Three different atoms in a one-dimensional trap

Atoms A, B and C of masses 1, 2 and 3 move on a continuous line, each in a harmonic trap with ħ = ω = 1. Pairs repel by gδ(x − x′), with g(AB) = 0, g(AC) = 0.5 and g(BC) = 10. E is the second level of odd parity of the internal motion, without the centre of mass's ½.

Bounds are rounded outwards (lower ones down, upper ones up). Gaps come from the printed numbers.

In mass-scaled coordinates this is a plane oscillator, where a pair of reduced mass μ makes a δ line of strength γ = g√μ: 0.5√(3/4) = 0.43301 for AC and 10√(6/5) = 10.954 for BC. Each ordering fills a wedge of angle φ, with cos²φ = (2/3) × (3/4)/1² = 1/2 (45.00°) for BAC, cos²φ = (2/3) × (6/5)/2² = 1/5 (63.43°) for ABC and cos²φ = (3/4) × (6/5)/3² = 1/10 (71.57°) for ACB. Free levels are 2, 2, 4, 4, 4, 4, 6, 6, …, and hard cores on all three pairs give 1 + 180°/63.43° in ABC, so 2 ≤ E ≤ 3.838.

In the free states with (1, 0) and (0, 1) quanta along and across AB, √π V = 0.43301 × [[1/2, 1/2], [1/2, 1/2]] + 10.954 × [[1/5, −2/5], [−2/5, 4/5]] ≈ [[2.407, −4.165], [−4.165, 8.980]], with eigenvalues 0.388 and 10.999, so first order estimates 2 + 10.999/√π = 8.206, beyond even the hard-core value.

Weinstein weakens each line by letting it act on only n Hermite modes. With G their free resolvent, each negative eigenvalue of 1/γ + G(ε) is a level lifted above ε. Take ε = 2.95 and the mode x exp(−x²/2), which leaves 1.45 for the motion across. On one line G = Γ(−0.475)/2Γ(0.025) = −0.0451. Between lines whose directions differ by θ, √π G = Σⱼ C(2j, j) 4⁻ʲ cos²ʲ⁻¹θ (cos²θ − 2j sin²θ)/(2j + 2 − ε):
AC and BC, θ = 180° − 71.57°: −√(1/10) × [−1/0.95 − (17/20)/1.05 − (21/160)/3.05 − (53/3200)/5.05 − 0.00194/7.05 + …], so the whole series gives G = 0.3405.
On AC and BC, 1/γ + G = [[2.3094 − 0.0451, 0.3405], [0.3405, 0.0913 − 0.0451]], with eigenvalues −0.0049 and 2.32. Of two free levels under 2.95, one can stay, so E ≥ 2.95. At 3.01, [[2.318, 0.338], [0.338, 0.100]] lifts zero of two, too few.

Rayleigh–Ritz with polynomials in each wedge's polar coordinates gives upper bounds. Gaps are relative to the shift from 2, about 0.962.
n | trial functions | lower | upper | gap | time
1 | 6 | 2.95 | 3.36 | 43% | 60 ms
2 | 18 | 2.9613 | 2.9642 | 0.30% | 70 ms
4 | 60 | 2.961834 | 2.961900 | 0.0069% | 80 ms
8 | 126 | 2.9618886 | 2.9618981 | 0.00099% | 0.098 s
16 | 270 | 2.9618965 | 2.9618980 | 0.00016% | 0.18 s
32 | 432 | 2.96189774 | 2.96189800 | 2.7×10⁻⁵% | 0.37 s
So 2.96189774 ≤ E ≤ 2.96189800. Eight modes give 2.900 without AC (whose trial ⟨V⟩ is 0.061) and 2.207 without BC (whose trial ⟨V⟩ is 0.098).

The same methods enclose the other low levels of this symmetry.
level | free | bounds (lower at n = 8) | all cores hard
lowest | 2 | [2.178669, 2.178676] | 1 + 180°/71.57° ≈ 3.515 in ACB
third | 4 | [4.040659, 4.040660] | 1 + 180°/45.00° ≈ 5.000 in BAC
fourth | 4 | [4.159715, 4.159727] | 3 + 180°/71.57° ≈ 5.515 in ACB
fifth | 4 | [4.930944, 4.930979] | 3 + 180°/63.43° ≈ 5.838 in ABC
sixth | 4 | [4.994333, 4.994334] | 1 + 360°/71.57° ≈ 6.030 in ACB

Scaling all couplings:
g(AC), g(BC) | lower at n = 16 | upper
0.05, 1 | 2.4208513 | 2.4208514
0.25, 5 | 2.8402288 | 2.8402296
1, 20 | 3.0713599 | 3.0713630
5, 100 | 3.3497125 | 3.3497222